Ising model on the Lieb lattice: how to share the energy among clusters

The infinite Lieb lattice consists of the integer points (x, y) with no odd coordinate (type A) or one (type B), with metric R² = x² + y². Each site has a spin σ = ±1, and H = Σ J σᵢσⱼ, counting each pair once, with couplings labelled by symmetry class.

class | R² | example | pairs per site
1 | 1 | (0,0) to (1,0), A–B | 4/3
2 | 2 | (1,0) to (0,1), B–B | 4/3
3′ | 4 | (−1,0) to (1,0), B–B, a site at its midpoint | 2/3

Bound the ground-state energy per site, E₀, for (J₁, J₂, J₃′) = (3, 1, 1), (6, 3, 1) and (8, 6, 1).

With spatial averages C = ⟨σᵢσⱼ⟩, the energy per site is E = (4/3)J₁C₁ + (4/3)J₂C₂ + (2/3)J₃′C₃′. If a cluster's energy ε averages to E over its symmetry images, then E₀ ≥ min ε. Equal shares divide each coefficient by the number of such terms in the cluster. Optimized shares, from a linear program, move weight between terms that are congruent under the lattice's symmetries. Consistent marginals also allow differences of congruent products that are not in H, which average to zero too. Every bound is checked exactly on all states. The clusters need not be nested, and a site's letter also stands for its value.

sites | cluster | terms in C₁, C₂, C₃′ | states up to symmetry
5 | a (0,−1), b (−1,0), c (0,0), d (1,0), e (0,1) | 4, 4, 2 | 12
7 | a (0,−1), b (−1,0), c (0,0), d (1,0), e (0,1), f (2,1), g (1,2) | 4, 7, 2 | 72
9 | a (0,−1), b (2,−1), c (−1,0), d (0,0), e (1,0), f (2,0), g (3,0), k (0,1), l (2,1) | 8, 8, 4 | 176
11 | a (1,−2), b (0,−1), c (2,−1), d (−1,0), e (0,0), f (1,0), g (2,0), k (3,0), l (0,1), m (2,1), o (1,2) | 8, 12, 4 | 624

The 5-site cluster can be checked by hand. The table below lists its states up to symmetry and a flip of all spins, with their sums of the terms in C₁, C₂, C₃′, and their energies.
For (3, 1, 1), equal shares for (C₁, C₂, C₃′) are (1, 1/3, 1/3), which gives ε₁ ≥ −2.
For (6, 3, 1), equal shares are (2, 1, 1/3), which gives ε₂ ≥ −4.
For (8, 6, 1), equal shares are (8/3, 2, 1/3), which gives ε₃ ≥ −22/3.

abcde | sums of its terms | 3ε₁ | 3ε₂ | 3ε₃
+++++ | 4, 4, 2 | 18 | 38 | 58
++++− | 2, 0, 0 | 6 | 12 | 16
+++−− | 0, 0, −2 | −2 | −2 | −2
++−++ | −4, 4, 2 | −6 | −10 | −6
++−+− | −2, 0, 0 | −6 | −12 | −16
+−+−+ | 0, −4, 2 | −2 | −10 | −22

For (3, 1, 1), take σ = −1 on type A and σ = +1 on type B. Its moments (C₁, C₂, C₃′) are (−1, 1, 1), so E₀ ≤ −2. The table gives a lowest state of each cluster under equal shares, and its lower bounds. Gaps, in brackets, are relative to the ordering energy (a uniformly random configuration’s energy minus this one’s), 2. Consistent marginals gain nothing over optimized shares on these clusters. An entry “same” repeats the bound to its left.

sites | lowest state | equal | optimized
5 | ++−++ | −2 | same
7 | ++−+++− | −58/21 (38%) | −2
9 | +++−+−+++ | −2 | same
11 | +−−−+−+−−−+ | −26/9 (44%) | −2

So E₀ = −2. On 7 sites equal shares pick ++−+++−, which, averaged over the cluster's symmetries, gives ⟨ab⟩ = 1 but ⟨fg⟩ = −1, although these are congruent.

For (6, 3, 1), take σ = −1 only at (1,0), (0,1), (1,2), with periods (2,2), (2,−2) (6-site √2×√2 cell). Its moments are (−1/2, 0, 0), so E₀ ≤ −4. Gaps, in brackets, are relative to the ordering energy, 4. Consistent marginals gain nothing over optimized shares on these clusters.

sites | lowest state | equal | optimized
5 | ++−+− | −4 | same
7 | ++−+−−+ | −40/7 (43%) | −4
9 | +++−+−+−− | −4 | same
11 | +−−−+−+−−−+ | −6 (50%) | −4

So E₀ = −4.

For (8, 6, 1), take σ = +1 only where x ≡ 1 mod 2 (3-site cell). Its moments are (0, −1, 1), so E₀ ≤ −22/3. Gaps, in brackets, are relative to the ordering energy, 22/3. Consistent marginals gain nothing over optimized shares on these clusters.

sites | lowest state | equal | optimized
5 | +−+−+ | −22/3 | same
7 | ++−+−−+ | −184/21 (19%) | −22/3
9 | ++−+−+−++ | −22/3 | same
11 | +−−++−++−−+ | −8 (9.1%) | −22/3

So E₀ = −22/3.

The linear programs for the two largest clusters took 0.07 s on 9 sites and 0.3 s on 11 sites.